Bounds on the magnetization curve of the mixed-spin (1, 1/2) Heisenberg antiferromagnet on the doubly decorated CdSO₄ net, J = (1, 1, 1/4, 2/3)

Spins 1 (A and C sites) and 1/2 (B sites) sit on the infinite CdSO₄ net with two extra sites in a row on every bond. Its 3D cell has ten sites (A1, A2, B1 to B4, C1 to C4), and B2(1,0,0) is B2 shifted by (1,0,0) cells. Each cell's twelve bonds form four symmetry classes:
class 1, J₁ = 1: A1–B1, A1–B2, A2–B3, A2–B4 (making three-site paths)
class 2, J₂ = 1: B1–B2(1,0,0), B3–B4(0,1,0) (making dimers)
class 3, J₃ = 1/4: A1–C1, A1–C2, A2–C3, A2–C4 (making three-site paths)
class 4, J₄ = 2/3: C1–C4(0,0,1), C2–C3 (making dimers)
H = Σ J Sᵢ·Sⱼ − h Σ Sᶻᵢ counts each bond once, with ħ = 1. Bound the ground-state energy per site e at every h ≥ 0, and the field h* at which all spins become polarized.

Decimal bounds and ranges are rounded outwards (lower ends down, upper ends up). Gaps and the trial energy's size come from the rounded bounds.

Let c₁, c₂, c₃, c₄ be the mean of ⟨S·S⟩ over each class, and m that of ⟨Sᶻ⟩, which by site letter is m = (1/5)m(A) + (2/5)m(B) + (2/5)m(C). Then e = (2/5)c₁ + (1/5)c₂ + (1/10)c₃ + (2/15)c₄ − hm. A piece with total spin T has Tᶻ ≤ T, so any rising line under its levels, plotted against T, is an operator inequality in Tᶻ. Averaged over the piece's symmetry copies, it holds for these means in any state. S₁, S₂, … are a piece's spins as listed, and a sum of spins shares its letter with its quantum number.

The bond B1–A1 has levels −1, 1/2 at T = 1/2, 3/2, so c₁ ≥ max[−1, (3/2)m(A) + (3/2)m(B) − 7/4].
The bond B1–B2(1,0,0) has levels −3/4, 1/4 at T = 0, 1, so c₂ ≥ max[−3/4, 2m(B) − 3/4].
The bond A1–C1 has levels −2, −1, 1 at T = 0, 1, 2, so c₃ ≥ max[−2, m(A) + m(C) − 2, 2m(A) + 2m(C) − 3].
The bond C1–C4(0,0,1) likewise gives c₄ ≥ max[−2, 2m(C) − 2, 4m(C) − 3].
(a) On the two-arm star {A1, B1, B2}, K = S₂+S₃ and T = S₁+K give S₁·K = (1/2)T(T+1) − (1/2)K(K+1) − 1. Its lowest level for each T is −2, −1, 1 at T = 0, 1, 2, and Tᶻ averages to m(A) + 2m(B). So
  2c₁ ≥ max[−2, m(A) + 2m(B) − 2, 2m(A) + 4m(B) − 3].
(b) On the two-arm star {B1, B2(1,0,0), A1}, K = S₂+S₃ and T = S₁+K give S₁·K = (1/2)T(T+1) − (1/2)K(K+1) − 3/8. Its lowest level for each T is −3/4, −5/4, 3/4 at T = 0, 1, 2, and Tᶻ averages to m(A) + 2m(B). So
  c₁ + c₂ ≥ max[−5/4, 2m(A) + 4m(B) − 13/4].
(c) On the four-arm star {A1, B1, B2, C1, C2}, K = S₂+S₃+S₄+S₅ and T = S₁+K give S₁·K = (1/2)T(T+1) − (1/2)K(K+1) − 1. Its lowest level for each T is −2, −3, −4, −1, 3 at T = 0, 1, 2, 3, 4, and Tᶻ averages to m(A) + 2m(B) + 2m(C). So
  2c₁ + 2c₃ ≥ max[−4, 3m(A) + 6m(B) + 6m(C) − 10, 4m(A) + 8m(B) + 8m(C) − 13].
(d) On the two-arm star {A1, C1, C2}, K = S₂+S₃ and T = S₁+K give S₁·K = (1/2)T(T+1) − (1/2)K(K+1) − 1. Its lowest level for each T is −2, −3, −1, 2 at T = 0, 1, 2, 3, and Tᶻ averages to m(A) + 2m(C). So
  2c₃ ≥ max[−3, 2m(A) + 4m(C) − 5, 3m(A) + 6m(C) − 7].

Minimizing e under these, with c₁ ≤ 1/2, c₂ ≤ 1/4, c₃ ≤ 1, c₄ ≤ 1, |m(A)| ≤ 1, |m(B)| ≤ 1/2 and |m(C)| ≤ 1, gives a broken line:
h | optimal c₁, c₂, c₃, c₄ | optimal m(A), m(B), m(C) | e ≥
0 to 1/4 | −1, −1/4, −1, −2 | 1, −1/2, 0 | −49/60
1/4 to 29/36 | −5/8, −5/8, −11/8, −2 | 5/8, 1/16, 0 | −187/240 − (3/20)h
29/36 to 5/4 | −3/4, −1/2, −5/4, −1 | 1/4, 1/8, 1/2 | −79/120 − (3/10)h
5/4 to 11/6 | −2/3, −7/12, −1, −1 | 1/2, 1/12, 1/2 | −37/60 − (1/3)h
11/6 to 19/10 | −2/3, −7/12, −1/2, 0 | 1/2, 1/12, 3/4 | −13/30 − (13/30)h
19/10 to 25/12 | −13/22, −29/44, 2/11, 5/11 | 8/11, 1/22, 19/22 | −191/660 − (28/55)h
25/12 to 35/12 | −1/2, −5/12, 1/2, 1 | 2/3, 1/6, 1 | −1/10 − (3/5)h
above 35/12 | 1/2, 1/4, 1, 1 | 1, 1/2, 1 | 29/60 − (4/5)h
As e is concave in h, and its slope is at least −4/5, only the corners need proof, each by a positive combination of the inequalities. For example:
  h = 0: e = (1/10)c₁ + (2/15)c₄ + (1/5)(c₁ + c₂) + (1/10)(c₁ + c₃) ≥ −1/10 − 4/15 − 1/4 − 1/5 = −49/60
  h = 11/6: e = (8/45)(c₂ − 2m(B)) + (7/90)(c₃ − 2m(A) − 2m(C)) + (2/15)(c₄ − 4m(C)) + (17/90)(2c₁ − m(A) − 2m(B)) + (1/45)(c₁ + c₂) + (1/45)(c₃ − m(A) − 2m(C)) ≥ −2/15 − 7/30 − 2/5 − 17/45 − 1/36 − 1/18 = −221/180
  h = 35/12: e = (1/3)(−m(C)) + (1/30)(2c₁ − 3m(A) − 3m(B)) + (1/5)(c₂ − 2m(B)) + (2/15)(c₄ − 4m(C)) + (1/3)(c₁ − m(A) − 2m(B)) + (1/20)(2c₃ − 3m(A) − 6m(C)) ≥ −1/3 − 7/60 − 3/20 − 2/5 − 1/2 − 7/20 = −37/20

Trial states give upper bounds. In the cone state the spins have azimuth 0° at A1, 180° at A2, 180° at B1, 180° at B2, 0° at B3, 0° at B4, 180° at C1, 180° at C2, 0° at C3, 0° at C4, advancing by 180°, 180° and 0° per cell along the axes, and one polar angle θ. So e ≤ −(29/60) sin²θ + (29/60) cos²θ − (4/5)h cos θ, which is least at cos θ = (12/29)h, up to 1.
State 1 has all spins up: c₁ = 1/2, c₂ = 1/4, c₃ = 1, c₄ = 1 and m = 4/5, so e ≤ 29/60 − (4/5)h.

The pieces are added one at a time below. Gaps are relative to 0.483, the size of the trial energy at h = 0. The last column is what the inequalities allow once e is at most the trial energy, before that is rounded.
h | e ≥ from bonds | with (a) | with (b) | with (c) | with (d) | e ≤ | gap | m over its saturated value
0 | −1.017 | −1.017 | −0.917 | −0.817 | −0.817 | −0.483 (cone) | 69% | ≤ 0.51
0.5 | −1.017 | −1.017 | −0.917 | −0.855 | −0.855 | −0.524 (cone) | 69% | ≤ 0.66
1 | −1.084 | −1.034 | −0.984 | −0.959 | −0.959 | −0.648 (cone) | 64% | ≤ 0.79
1.5 | −1.234 | −1.134 | −1.117 | −1.117 | −1.117 | −0.855 (cone) | 54% | 0.03 to 0.88
2 | −1.517 | −1.317 | −1.317 | −1.317 | −1.308 | −1.145 (cone) | 34% | 0.25 to 0.97
2.5 | −1.817 | −1.617 | −1.617 | −1.617 | −1.600 | −1.516 (state 1) | 17% | 0.54 to 1.00

Above h = 35/12 the lower bound equals the polarized state's energy, so h* ≤ 35/12. The cone is lower than that state up to h = 29/12. Small tilts εu, with u = 5, −5, −6, −6, 6, 6, −1, −1, 1, 1 on A1, A2, B1, B2, B3, B4, C1, C2, C3, C4 and reversed with each step along the first or second axis, do better. As Σ(uᵢ − uⱼ)² is 484, 288, 144 and 8 by class, they change a cell's energy by ε²/2 times hΣSᵢuᵢ² − ΣJSᵢSⱼ(uᵢ − uⱼ)² = 126h − 1066/3, which is negative for h < 533/189. So 2.820 ≤ h* ≤ 2.917.